Three different atoms in a one-dimensional trap

Atoms A, B and C of masses 6, 1 and 4 move on a continuous line, each in a harmonic trap with ħ = ω = 1. Pairs repel by gδ(x − x′), with g(AB) = 5, g(AC) = 0.5 and g(BC) = 1. E is the second level of even parity of the internal motion, without the centre of mass's ½.

Bounds are rounded outwards (lower ones down, upper ones up). Gaps come from the printed numbers.

In mass-scaled coordinates this is a plane oscillator, where a pair of reduced mass μ makes a δ line of strength γ = g√μ: 5√(6/7) = 4.6291 for AB, 0.5√(12/5) = 0.77460 for AC and 1√(4/5) = 0.89443 for BC. Each ordering fills a wedge of angle φ, with cos²φ = (6/7) × (12/5)/6² = 2/35 (76.17°) for BAC, cos²φ = (6/7) × (4/5)/1² = 24/35 (34.10°) for ABC and cos²φ = (12/5) × (4/5)/4² = 3/25 (69.73°) for ACB. Free levels are 1, 3, 3, 3, 5, 5, 5, 5, …, and hard cores on all three pairs give 1 + 180°/69.73° in ACB, so 3 ≤ E ≤ 3.582.

In the free states with (2, 0), (1, 1) and (0, 2) quanta along and across AB, √π V = 4.6291 × [[1, 0, 0], [0, 0, 0], [0, 0, 1/2]] + 0.77460 × [[0.4478, −0.1360, 0.0808], [−0.1360, 0.1616, 0.3001], [0.0808, 0.3001, 0.8906]] + 0.89443 × [[0.5196, −0.3470, 0.3233], [−0.3470, 0.6465, 0.0188], [0.3233, 0.0188, 0.3339]] ≈ [[5.441, −0.416, 0.352], [−0.416, 0.703, 0.249], [0.352, 0.249, 3.303]], with eigenvalues 0.637, 3.283 and 5.526, so first order estimates 3 + 0.637/√π = 3.359.

Weinstein weakens each line by letting it act on only n Hermite modes. With G their free resolvent, each negative eigenvalue of 1/γ + G(ε) is a level lifted above ε. Take ε = 3.08 and the mode exp(−x²/2), which leaves 2.58 for the motion across. On one line G = Γ(−1.04)/2Γ(−0.54) = −3.4546. Between lines √π G = Σⱼ C(2j, j) 4⁻ʲ cos²ʲφ/(2j + 1 − ε):
AB and AC: −1/2.08 − (1/35)/0.08 + (3/2450)/1.92 + (1/17150)/3.92 + 2.92×10⁻⁶/5.92 + …, so the whole series gives G = −0.4724
AB and BC: −1/2.08 − (12/35)/0.08 + (216/1225)/1.92 + (864/8575)/3.92 + 0.0605/5.92 + …, so G = −2.6115
AC and BC: −1/2.08 − (3/50)/0.08 + (27/5000)/1.92 + 0.000540/3.92 + 5.67×10⁻⁵/5.92 + …, so G = −0.6927.
On AB, AC and BC, 1/γ + G = [[0.2160 − 3.4546, −0.4724, −2.6115], [−0.4724, 1.2910 − 3.4546, −0.6927], [−2.6115, −0.6927, 1.1180 − 3.4546]], with eigenvalues −5.63, −2.00 and −0.111. Of four free levels under 3.08, one can stay, so E ≥ 3.08. At 3.13, [[−1.872, −0.388, −1.673], [−0.388, −0.797, −0.524], [−1.673, −0.524, −0.970]] lifts two of four, too few.

Rayleigh–Ritz with polynomials in each wedge's polar coordinates gives upper bounds. Gaps are relative to the shift from 3, about 0.212.
n | trial functions | lower | upper | gap | time
1 | hard cores | 3.08 | 3.59 | 241% | 0.14 s
2 | 19 | 3.210 | 3.223 | 6.1% | 0.15 s
4 | 61 | 3.211582 | 3.211627 | 0.021% | 0.20 s
8 | 127 | 3.2116094 | 3.2116118 | 0.0011% | 0.30 s
16 | 271 | 3.21161133 | 3.21161157 | 0.00011% | 0.73 s
So 3.21161133 ≤ E ≤ 3.21161157. Eight modes give 3.075 without AB (whose trial ⟨V⟩ is 0.015), 3.205 without AC (whose trial ⟨V⟩ is 0.005) and 3.057 without BC (whose trial ⟨V⟩ is 0.099).

The same methods enclose the other low levels of this symmetry.
level | free | bounds (lower at n = 8) | all cores hard
lowest | 1 | [2.2875, 2.2886] | 1 + 180°/76.17° ≈ 3.363 in BAC
third | 3 | [4.1458, 4.1479] | 3 + 180°/76.17° ≈ 5.363 in BAC
fourth | 3 | [4.22006, 4.22082] | 3 + 180°/69.73° ≈ 5.581 in ACB
fifth | 5 | [5.190447, 5.190457] | 1 + 360°/76.17° ≈ 5.726 in BAC
sixth | 5 | [5.256326, 5.256342] | 1 + 360°/69.73° ≈ 6.163 in ACB

Scaling all couplings:
g(AB), g(AC), g(BC) | lower at n = 16 | upper
0.5, 0.05, 0.1 | 3.0338117 | 3.0338118
2.5, 0.25, 0.5 | 3.1345289 | 3.1345291
10, 1, 2 | 3.2938150 | 3.2938164
50, 5, 10 | 3.447737 | 3.447752